The curvature of the energy in N for the spin-1/2 XXZ model on a graph of eight sites and twelve bonds

The bonds ⟨ij⟩ are 1–2, 1–3, 2–4, 2–5, 2–6, 3–4, 3–5, 3–6, 5–7, 5–8, 6–7, 6–8. H = Σ J [SᵢˣSⱼˣ + SᵢʸSⱼʸ + Δ SᵢᶻSⱼᶻ], in the sector whose total Sᶻ is N below its maximum. With E(N) the lowest eigenvalue, is G = E(N + 1) + E(N − 1) − 2E(N) positive?
  (a) N = 2; J = 4; Δ = 1
  (b) N = 2; J = 4; Δ = 4

Bounds are rounded outwards (lower ones down, upper ones up). Percentages come from the rounded numbers as printed.

(a) Take N = 1. Turn sites 1, 4, 5 and 6 by π about z, which reverses the sign of the transverse terms (Marshall). No off-diagonal element is positive, so by Perron–Frobenius some ground state is nonnegative and has every symmetry. Up to the site permutations (1 7 4 8)(2 5 3 6), (1 4) and (2 3), the amplitudes (with their weights) are ψ₁ on ↓↑↑↑↑↑↑↑ (4), ψ₂ on ↑↓↑↑↑↑↑↑ (4). The weight w counts the configurations that share an amplitude. H is symmetric for the squared norm Σ wψ², and ⟨H⟩ = Σ wψ(Hψ)/Σ wψ². On the amplitudes, H acts as
  (Hψ)₁ = 8ψ₁ − 4ψ₂
  (Hψ)₂ = −4ψ₁
For any positive ψ, the lowest level is a weighted average of the entry-by-entry ratios Hψ/ψ, as the overlap of ψ with that nonnegative ground state shows. So the least ratio is a lower bound (Barta), while ⟨H⟩ is an upper bound. ψ = (5, 12) gives Hψ = (−8, −20), with ratios of about −1.6, −1.67. The least gives E(1) ≥ −5/3 ≥ −1.6667, and ⟨H⟩ = (−160 − 960)/(100 + 576) = −280/169 ≤ −1.6568.

Take N = 2. The amplitudes (with their weights) are ψ₁ on ↓↓↑↑↑↑↑↑ (8), ψ₂ on ↓↑↑↓↑↑↑↑ (2), ψ₃ on ↓↑↑↑↓↑↑↑ (8), ψ₄ on ↓↑↑↑↑↑↓↑ (4), ψ₅ on ↑↓↓↑↑↑↑↑ (2), ψ₆ on ↑↓↑↑↓↑↑↑ (4). Now
  (Hψ)₁ = 4ψ₁ − 2ψ₂ − 4ψ₃ − 2ψ₅
  (Hψ)₂ = −8ψ₁ + 4ψ₂
  (Hψ)₃ = −4ψ₁ − 4ψ₄ − 4ψ₆
  (Hψ)₄ = −8ψ₃ + 4ψ₄
  (Hψ)₅ = −8ψ₁ − 4ψ₅ − 8ψ₆
  (Hψ)₆ = −8ψ₃ − 4ψ₅
ψ = (9, 5, 14, 8, 34, 22) gives Hψ = (−98, −52, −156, −80, −384, −248), with ratios of about −10.89, −10.4, −11.14, −10, −11.29, −11.27. The least gives E(2) ≥ −192/17 ≥ −11.2942, and ⟨H⟩ = (−7056 − 520 − 17472 − 2560 − 26112 − 21824)/(648 + 50 + 1568 + 256 + 2312 + 1936) ≤ −11.1586.

Take N = 3. The amplitudes (with their weights) are ψ₁ on ↓↓↓↑↑↑↑↑ (4), ψ₂ on ↓↓↑↓↑↑↑↑ (4), ψ₃ on ↓↓↑↑↓↑↑↑ (16), ψ₄ on ↓↓↑↑↑↑↓↑ (16), ψ₅ on ↓↑↑↓↓↑↑↑ (4), ψ₆ on ↓↑↑↓↑↑↓↑ (4), ψ₇ on ↓↑↑↑↓↓↑↑ (4), ψ₈ on ↑↓↓↑↓↑↑↑ (4). Now
  (Hψ)₁ = −4ψ₂ − 8ψ₃
  (Hψ)₂ = −4ψ₁ + 4ψ₂ − 4ψ₅
  (Hψ)₃ = −2ψ₁ − 4ψ₄ − 2ψ₅ − 2ψ₇ − 2ψ₈
  (Hψ)₄ = −4ψ₃ − 4ψ₄ − 2ψ₆ − 2ψ₇
  (Hψ)₅ = −4ψ₂ − 8ψ₃ − 4ψ₅ − 4ψ₆
  (Hψ)₆ = −8ψ₄ − 4ψ₅
  (Hψ)₇ = −8ψ₃ − 8ψ₄ − 8ψ₇ − 4ψ₈
  (Hψ)₈ = −8ψ₃ − 4ψ₇ − 8ψ₈
ψ = (8, 5, 13, 11, 13, 9, 35, 28) gives Hψ = (−124, −64, −212, −184, −212, −140, −584, −468), with ratios of about −15.5, −12.8, −16.31, −16.73, −16.31, −15.56, −16.69, −16.71. The least gives E(3) ≥ −184/11 ≥ −16.7273, and ⟨H⟩ = (−3968 − 1280 − 44096 − 32384 − 11024 − 5040 − 81760 − 52416)/(256 + 100 + 2704 + 1936 + 676 + 324 + 4900 + 3136) ≤ −16.5313.

Hence G ≥ −16.7273 − 1.6667 − 2·(−11.1586) = 3.9232 and G ≤ −16.5313 − 1.6568 − 2·(−11.2942) = 4.4003, a range of 12% of the uncertified numerical value 4.127. So G > 0, and at any chemical potential μ strictly between −9.4919 and −5.5687, E − μN is lower at N = 2 than at 1 or 3.

(b) Take N = 1. Up to the site permutations (1 7 4 8)(2 5 3 6), (1 4) and (2 3), the amplitudes (with their weights) are ψ₁ on ↓↑↑↑↑↑↑↑ (4), ψ₂ on ↑↓↑↑↑↑↑↑ (4). Now
  (Hψ)₁ = 32ψ₁ − 4ψ₂
  (Hψ)₂ = −4ψ₁ + 12ψ₂
ψ = (6, 31) gives Hψ = (68, 348), with ratios of about 11.33, 11.23. The least gives E(1) ≥ 348/31 ≥ 11.2258, and ⟨H⟩ = (1632 + 43152)/(144 + 3844) ≤ 11.2297.

Take N = 2. The amplitudes (with their weights) are ψ₁ on ↓↓↑↑↑↑↑↑ (8), ψ₂ on ↓↑↑↓↑↑↑↑ (2), ψ₃ on ↓↑↑↑↓↑↑↑ (8), ψ₄ on ↓↑↑↑↑↑↓↑ (4), ψ₅ on ↑↓↓↑↑↑↑↑ (2), ψ₆ on ↑↓↑↑↓↑↑↑ (4). Now
  (Hψ)₁ = 16ψ₁ − 2ψ₂ − 4ψ₃ − 2ψ₅
  (Hψ)₂ = −8ψ₁ + 16ψ₂
  (Hψ)₃ = −4ψ₁ − 4ψ₄ − 4ψ₆
  (Hψ)₄ = −8ψ₃ + 16ψ₄
  (Hψ)₅ = −8ψ₁ − 16ψ₅ − 8ψ₆
  (Hψ)₆ = −8ψ₃ − 4ψ₅
ψ = (2, 1, 2, 1, 24, 6) gives Hψ = (−26, 0, −36, 0, −448, −112), with ratios of about −13, 0, −18, 0, −18.67, −18.67. The least gives E(2) ≥ −56/3 ≥ −18.6667, and ⟨H⟩ = (−416 − 576 − 21504 − 2688)/(32 + 2 + 32 + 4 + 1152 + 144) ≤ −18.4363.

Take N = 3. The amplitudes (with their weights) are ψ₁ on ↓↓↓↑↑↑↑↑ (4), ψ₂ on ↓↓↑↓↑↑↑↑ (4), ψ₃ on ↓↓↑↑↓↑↑↑ (16), ψ₄ on ↓↓↑↑↑↑↓↑ (16), ψ₅ on ↓↑↑↓↓↑↑↑ (4), ψ₆ on ↓↑↑↓↑↑↓↑ (4), ψ₇ on ↓↑↑↑↓↓↑↑ (4), ψ₈ on ↑↓↓↑↓↑↑↑ (4). Now
  (Hψ)₁ = −4ψ₂ − 8ψ₃
  (Hψ)₂ = −4ψ₁ + 16ψ₂ − 4ψ₅
  (Hψ)₃ = −2ψ₁ − 4ψ₄ − 2ψ₅ − 2ψ₇ − 2ψ₈
  (Hψ)₄ = −4ψ₃ − 4ψ₄ − 2ψ₆ − 2ψ₇
  (Hψ)₅ = −4ψ₂ − 8ψ₃ − 16ψ₅ − 4ψ₆
  (Hψ)₆ = −8ψ₄ − 4ψ₅
  (Hψ)₇ = −8ψ₃ − 8ψ₄ − 32ψ₇ − 4ψ₈
  (Hψ)₈ = −8ψ₃ − 4ψ₇ − 20ψ₈
ψ = (1, 1, 3, 3, 2, 1, 31, 10) gives Hψ = (−28, 4, −100, −88, −64, −32, −1080, −348), with ratios of about −28, 4, −33.33, −29.33, −32, −32, −34.84, −34.8. The least gives E(3) ≥ −1080/31 ≥ −34.8388, and ⟨H⟩ = (−112 + 16 − 4800 − 4224 − 512 − 128 − 133920 − 13920)/(4 + 4 + 144 + 144 + 16 + 4 + 3844 + 400) = −1970/57 ≤ −34.5614.

Hence G ≥ −34.8388 + 11.2258 − 2·(−18.4363) = 13.2596 and G ≤ −34.5614 + 11.2297 − 2·(−18.6667) = 14.0017, a range of 5.4% of the numerical value 13.625. So G > 0, and at any chemical potential μ strictly between −29.6621 and −16.4025, E − μN is lower at N = 2 than at 1 or 3.